Consistent marginals for the spin-½ Heisenberg ladder with unequal legs, and with four-spin exchange

Each cell n ∈ ℤ has spins aₙ and bₙ of length ½ (ħ = 1), and

H = Σₙ [−aₙ·aₙ₊₁ + 0.25 bₙ·bₙ₊₁ + aₙ·bₙ − (aₙ·aₙ₊₁)(bₙ·bₙ₊₁)].

Bound the ground-state energy per cell, e, by requiring a cluster's density matrix to look translation invariant.

Gaps and percentages come from the printed, rounded numbers.

On the consecutive sites a₁, b₁, a₂, b₂, a₃, b₃ (written a₁…b₃), sharing each term equally among its copies gives

K = −(1/2) [a₁·a₂ + a₂·a₃ + (a₁·a₂)(b₁·b₂) + (a₂·a₃)(b₂·b₃)] + (1/8) (b₁·b₂ + b₂·b₃) + (1/3) (a₁·b₁ + a₂·b₂ + a₃·b₃),

whose translates add up to H. The sectors of K begin at −0.94475 for total spin 0 (5 multiplets), −0.649 for 1 (9), −1/3 for 2 (5) and 0 for 3 (1). The lowest is a root of 2304λ³ + 2400λ² + 103λ − 102. So e ≥ −0.94475 (bounds are verified and rounded outwards). Averaged over translations, the true state has the same reduced density matrix (marginal) on a₁…b₂ and a₂…b₃, and minimizing ⟨K⟩ under that condition raises the bound to −0.94331. To see what matters, each row below requires one more operator to have the same mean on all its copies in the cluster. Each was picked for its gain and simplicity, from up to 13 tried at that step.

operator | copies' means in the previous optimal density matrix | e ≥ | part of the full gain so far
aₙ·bₙ | −0.745, −0.741, −0.745 | −0.94331 | 100%

The multipliers of these conditions add terms that cancel between translates. Rounded, they give the certificate

K′ = −0.5 a₁·a₂ − 0.5 a₂·a₃ + 0.125 b₁·b₂ + 0.125 b₂·b₃ + a₂·b₂ − 0.5 (a₁·a₂)(b₁·b₂) − 0.5 (a₂·a₃)(b₂·b₃).

The sectors of K′ begin at −0.943345 for total spin 0, −0.880 for 1, −0.822 for 2 and 0 for 3. The lowest is a root of 256λ³ + 352λ² + 47λ − 54. So e ≥ −0.94335. The last row's −0.94331 uses the multipliers before rounding, in a separate certificate.

On a₁…a₄, equal shares give −0.97225, and equal marginals on a₁…a₃ and a₂…a₄ give −0.94243.

operator | copies' means in the previous optimal density matrix | e ≥ | part of the full gain so far
aₙ·aₙ₊₁ | −0.02, −0.01, 0.17 | −0.94333 | 97%
aₙ·bₙ | −0.747, −0.744, −0.744 | −0.94249 | 99.8%

Rounded, the multipliers of these conditions give

K″ = −0.4 a₁·a₂ − 0.5 a₂·a₃ − 0.1 a₃·a₄ + 0.125 b₁·b₂ + 0.125 b₂·b₃ + 0.4 a₂·b₂ + 0.6 a₃·b₃ − 0.5 (a₁·a₂)(b₁·b₂) − 0.5 (a₂·a₃)(b₂·b₃).

The sectors of K″ begin at −0.942951 for total spin ½, −0.885 for 3/2, −0.512 for 5/2 and 0 for 7/2. So e ≥ −0.94296. The last row's −0.94249 uses the multipliers before rounding, and the full −0.94243 uses all the conditions, in separate certificates.

Matrix-product states of bond dimension χ give e ≤ −0.9390 (χ = 2), −0.94205 (χ = 4), −0.942184 (χ = 8) and −0.942185 (χ = 16 to 32). The best product state found has −0.500000, so the correlation energy is about 0.442185. The table's three lower bounds impose no condition, equal means for the terms of H, and equal marginals. The gap from the third to −0.942185 is given relative to the correlation energy.

best cluster tried of each length | states | no condition | terms of H | marginals | gap | time
a₁…b₂ | 16 | −0.9479 | −0.9479 | −0.9479 | 1.3% | 0.02 s
a₁…a₃ | 32 | −0.999 | −0.94331 | −0.94331 | 0.25% | 0.03 s
a₁…b₃ | 64 | −0.94475 | −0.94331 | −0.94331 | 0.25% | 0.04 s
a₁…a₄ | 128 | −0.97225 | −0.94249 | −0.94243 | 0.055% | 0.05 s
a₁…b₄ | 256 | −0.9439 | −0.94246 | −0.94243 | 0.055% | 0.07 s
a₁…a₅ | 512 | −0.964 | −0.94229 | −0.942237 | 0.012% | 0.1 s
a₁…b₅ | 1024 | −0.9435 | −0.942275 | −0.942237 | 0.012% | 0.4 s
a₁…a₆ | 2048 | −0.959 | −0.942242 | −0.942197 | 0.0027% | 6 s

Hence −0.942197 ≤ e ≤ −0.942185. The lower bound comes from the marginals on a₁…a₆, by a separate certificate that is not printed.

uncertified mean | optimum on 6 spins | on 11 | trial state
aₙ·aₙ₊₁ | 0.046 | 0.037 | 0.037
bₙ·bₙ₊₁ | 0.046 | 0.037 | 0.037
aₙ·bₙ | −0.744 | −0.746 | −0.746
(aₙ·aₙ₊₁)(bₙ·bₙ₊₁) | 0.164 | 0.168 | 0.169

The optimum has entropy under 0.01 bits on a₁…b₃ but 0.06 on a₁…b₂, a drop that no translation-invariant state can have. On a₁…a₆ the drop is 0.024 bits.

With coefficient g on O = (aₙ·aₙ₊₁)(bₙ·bₙ₊₁), equal marginals within a₁…a₅ and freshly optimized trial states with χ ≤ 16 give:

g | e ≥ | e ≤ | product state | gap | ⟨O⟩ at the optimum | in the trial state
−0.25 | −0.82711 | −0.82687 | −0.45312 | 0.064% | 0.139 | 0.139
−0.5 | −0.86302 | −0.86285 | −0.46875 | 0.043% | 0.149 | 0.149
−1 | −0.942237 | −0.942185 | −0.500000 | 0.012% | 0.168 | 0.169
−1.5 | −1.031251 | −1.031249 | −0.531250 | 0.00040% | 0.187 | 0.188
−2 | −1.129436 | −1.129366 | −0.562500 | 0.012% | 0.205 | 0.205